Casimir inequalities for the spin-3/2 Heisenberg period-three chain

Each cell n ∈ ℤ has spins aₙ, bₙ and cₙ of length 3/2 (ħ = 1), and

H = Σₙ [2 aₙ·bₙ + 3 bₙ·cₙ + 4 cₙ·aₙ₊₁].

Bound the ground-state energy per cell, e, in exact rationals by adding angular momenta.

Bounds and percentage ranges are rounded outwards (lower ends down, upper ends up). The gap and percentages come from the printed bounds.

Averaged over n, let x = ⟨aₙ·bₙ⟩, y = ⟨bₙ·cₙ⟩ and z = ⟨cₙ·aₙ₊₁⟩, so that e = 2x + 3y + 4z. A block here is two groups of spins, with one coupling inside each and one between them. The pairs in a group of total length A add up to [A(A + 1) − Σs(s + 1)]/2, and groups of lengths A ≥ B have a scalar product in [−B(A + 1), AB]. A block's lowest level is a linear inequality on the means, and a linear program combines these.

Single bonds give x ≥ −15/4, y ≥ −15/4 and z ≥ −15/4, so e ≥ −15/2 − 45/4 − 15 = −135/4 = −33.75.

Blocks of three spins:
- b₁·(a₁ + c₁) ≥ −3/2×(3 + 1), so x + y ≥ −6 (the last optimum had −15/2).
- a₂·(c₁ + b₂) ≥ −3/2×(3 + 1), so x + z ≥ −6 (was −15/2).
- c₁·(b₁ + a₂) ≥ −3/2×(3 + 1), so y + z ≥ −6 (was −15/2).
Then e = (1/2)(x + y) + (3/2)(x + z) + (5/2)(y + z) ≥ −3 − 9 − 15 = −27. An optimal point is x = −3, y = −3, z = −3. Such blocks of four, five or six gain nothing in x, y and z alone.

All two-group blocks of up to six among seven consecutive spins (ordered a₁, b₁, c₁, a₂, …), with 18 unknowns, stay at −27.

From above, take products of blocks in which two groups at full length are coupled to their least total spin. The projection theorem gives the moments, and a bond between blocks has their product. Periods of 1, 2 and 3 cells were searched.
- Single spins, repeated every two cells: point a₁, c₁, b₂ up and b₁, a₂, c₂ down. Then x = −9/4, y = −9/4 and z = −9/4, so e ≤ −81/4 = −20.25.
- Pairs: nothing lower was found.
- Up to five spins, repeated every two cells: couple b₁ + a₂ (spin 3) with c₁ to total spin 3/2, pointing down, so that, for example, ⟨b₁·c₁⟩ = −3, ⟨bᶻ₁⟩ = −6/5 and ⟨cᶻ₁⟩ = 9/10; likewise b₂ + a₃ with c₂, pointing up. Then x = −36/25, y = −3 and z = −3, so e ≤ −597/25 = −23.88.

Numerically, locally translation-invariant density matrices on 6 spins certify e ≥ −26.240 (0.6 s for the best cluster tried), and a matrix-product state of bond dimension 32 certifies e ≤ −25.659 (1 s). The gap between the rational bounds −27 and −597/25 is 3.12, about 12% of |e| ≈ 25.659. By the numerical bounds, the rational lower bound's own error is 24 to 43% of that gap.

The matrix-product state has x = −2.596, y = −2.804 and z = −3.014 (uncertified). Its excess over −27, which includes its own error, is the sum of each inequality's slack times its multiplier:

inequality | slack | multiplier | product
x + y ≥ −6 | 0.600 | 1/2 | 0.300
x + z ≥ −6 | 0.390 | 3/2 | 0.585
y + z ≥ −6 | 0.182 | 5/2 | 0.455

These products, from the rounded means, add up to 1.340.

With coupling J on the z bonds, e = 2x + 3y + Jz. The inequalities above give:

J | optimal x, y, z | e ≥
0 to 1 | −9/4, −15/4, −9/4 | −63/4 − (9/4)J
1 to 5 | −3, −3, −3 | −15 − 3J
5 to 12 | −9/4, −9/4, −15/4 | −45/4 − (15/4)J